An electron in a disc with a harmonic potential: hypervirial bounds

In effective atomic units, H = −½∇² + 0.0002r² acts in the 2D continuum region r < 12, with ψ = 0 at r = 12. States go as e^(imφ). Use moments of the density to locate E, the second level with m = −2, and its force on the wall at r = R = 12, meaning −∂E/∂R at fixed potential. Levels are counted within that sector.

Bounds, including intermediate ones, are rounded outwards (lower ones down, upper ones up). Gaps come from the printed numbers.

With r = 12x and e = 288E, u = √r × (radial function) obeys −u″ + Qu = eu, where Q = (15/4)/x² + (5184/625)x². Let ∫u² dx = 1 and w = u′(1)². For g(0) = 0, the commutator with g∂ + ∂g gives ⟨Dg⟩ = g(1)w, where Dg = ½g‴ + 2(e − Q)g′ − Q′g. So
  g = x: w = 2e − (20736/625)⟨x²⟩
  g = x²: w = 4e⟨x⟩ − (15/2)⟨1/x⟩ − (31104/625)⟨x³⟩
  g = x³: w = 6e⟨x²⟩ − 12 − (41472/625)⟨x⁴⟩
  g = x⁴: w = 8e⟨x³⟩ − (21/2)⟨x⟩ − (10368/125)⟨x⁵⟩
  g = x⁵: w = 10e⟨x⁴⟩ − (62208/625)⟨x⁶⟩
  g = x⁶: w = 12e⟨x⁵⟩ + (45/2)⟨x³⟩ − (72576/625)⟨x⁷⟩
  g = x⁷: w = 14e⟨x⁶⟩ + 60⟨x⁴⟩ − (82944/625)⟨x⁸⟩
  g = x⁸: w = 16e⟨x⁷⟩ + (231/2)⟨x⁵⟩ − (93312/625)⟨x⁹⟩
If Dg > 0 inside and g(1) ≤ 0, the two sides have opposite signs, so no level has that e. Dg is linear in e, so checking two energies excludes all between. The windows below are placed knowing the levels, from local-energy bounds.

g = x − 16x² + 148x³ − 730x⁴ + 1799x⁵ − 2265x⁶ + 1402x⁷ − 339x⁸ has g(1) = 0 and
  x·Dg = e(2x − 64x² + 888x³ − 5840x⁴ + 17990x⁵ − 27180x⁶ + 19628x⁷ − 5424x⁸) + 120 − 1776x + 7665x² − (20736/625)x³ − (62707797/1250)x⁴ + (46437144/625)x⁵ + (1069731/50)x⁶ − (111912192/625)x⁷ + (32876928/125)x⁸ − (116287488/625)x⁹ + (31632768/625)x¹⁰.
At e = 41 that is 120 − 1694x + 5041x² + (22734264/625)x³ − (362007797/1250)x⁴ + (507430894/625)x⁵ − (54649269/50)x⁶ + (391055308/625)x⁷ + (5078928/125)x⁸ − (116287488/625)x⁹ + (31632768/625)x¹⁰, which stays above 1.6 on 0 < x < 1, coming closest near x = 0.75.
At e = 50 that is 120 − 1676x + 4465x² + (27729264/625)x³ − (427707797/1250)x⁴ + (608624644/625)x⁵ − (66880269/50)x⁶ + (501462808/625)x⁷ − (1023072/125)x⁸ − (116287488/625)x⁹ + (31632768/625)x¹⁰, which stays above 2.3 on 0 < x < 1, coming closest near x = 0.81.
This excludes 41 ≤ e ≤ 50.

g = 3x − 53x² + 419x³ − 1834x⁴ + 4623x⁵ − 6819x⁶ + 5803x⁷ − 2639x⁸ + 497x⁹ has g(1) = 0 and
  x·Dg = e(6x − 212x² + 2514x³ − 14672x⁴ + 46230x⁵ − 81828x⁶ + 81242x⁷ − 42224x⁸ + 8946x⁹) + 795/2 − 5028x + 19257x² − (62208/625)x³ − (188487351/1250)x⁴ + (200235732/625)x⁵ − (38171301/250)x⁶ − (227947584/625)x⁷ + (494895744/625)x⁸ − (481324032/625)x⁹ + (246250368/625)x¹⁰ − (10305792/125)x¹¹.
At e = 54 that is 795/2 − 4704x + 7809x² + (84785292/625)x³ − (1178847351/1250)x⁴ + (1760498232/625)x⁵ − (1142849301/250)x⁶ + (2513969916/625)x⁷ − (930164256/625)x⁸ − (179396532/625)x⁹ + (246250368/625)x¹⁰ − (10305792/125)x¹¹, which stays above 1.1 on 0 < x < 1, coming closest near x = 0.22.
At e = 57 that is 795/2 − 4686x + 7173x² + (89499042/625)x³ − (1233867351/1250)x⁴ + (1847179482/625)x⁵ − (1204220301/250)x⁶ + (2666298666/625)x⁷ − (1009334256/625)x⁸ − (162622782/625)x⁹ + (246250368/625)x¹⁰ − (10305792/125)x¹¹, which stays above 0.54 on 0 < x < 1, coming closest near x = 0.22.
This excludes 54 ≤ e ≤ 57.

Local-energy bounds show that the second level is the only one between e = 57 and 106, with the next Δ ≈ 64.1 higher. For each degree of g, linear programs extend chains of excluded windows inwards from those two values until the steps become small, each aimed part of the way to the known level and checked exactly. On what is left, any g with g(1) = 1 puts w between the extremes of Dg.
degree | new windows | e ≥ | e ≤ | gap/Δ | w ≥ | w ≤ | seconds
4 | 0 | 57 | 106 | 0.76 | – | – | 0.05
6 | 0 | 57 | 106 | 0.76 | – | – | 0.07
8 | 0 | 57 | 106 | 0.76 | – | – | 0.09
10 | 4 | 68 | 106 | 0.59 | – | – | 0.2
12 | 13 | 72.6 | 76.3 | 0.058 | 133.2 | 140.4 | 0.6
14 | 11 | 73.65 | 74.10 | 0.0070 | 135.26 | 136.14 | 0.6
16 | 12 | 73.838 | 73.878 | 6.2e-4 | 135.621 | 135.700 | 0.8
The best of these give 0.25638 ≤ E ≤ 0.25653, and the force w/(2R³) = w/3456 lies between 0.039242 and 0.039266.

The eigenfunction has e ≈ 73.9, ⟨x⟩ ≈ 0.5585 and ⟨x²⟩ ≈ 0.3634 (uncertified), so the first relation reads w ≈ 147.8 − 12.1 ≈ 136.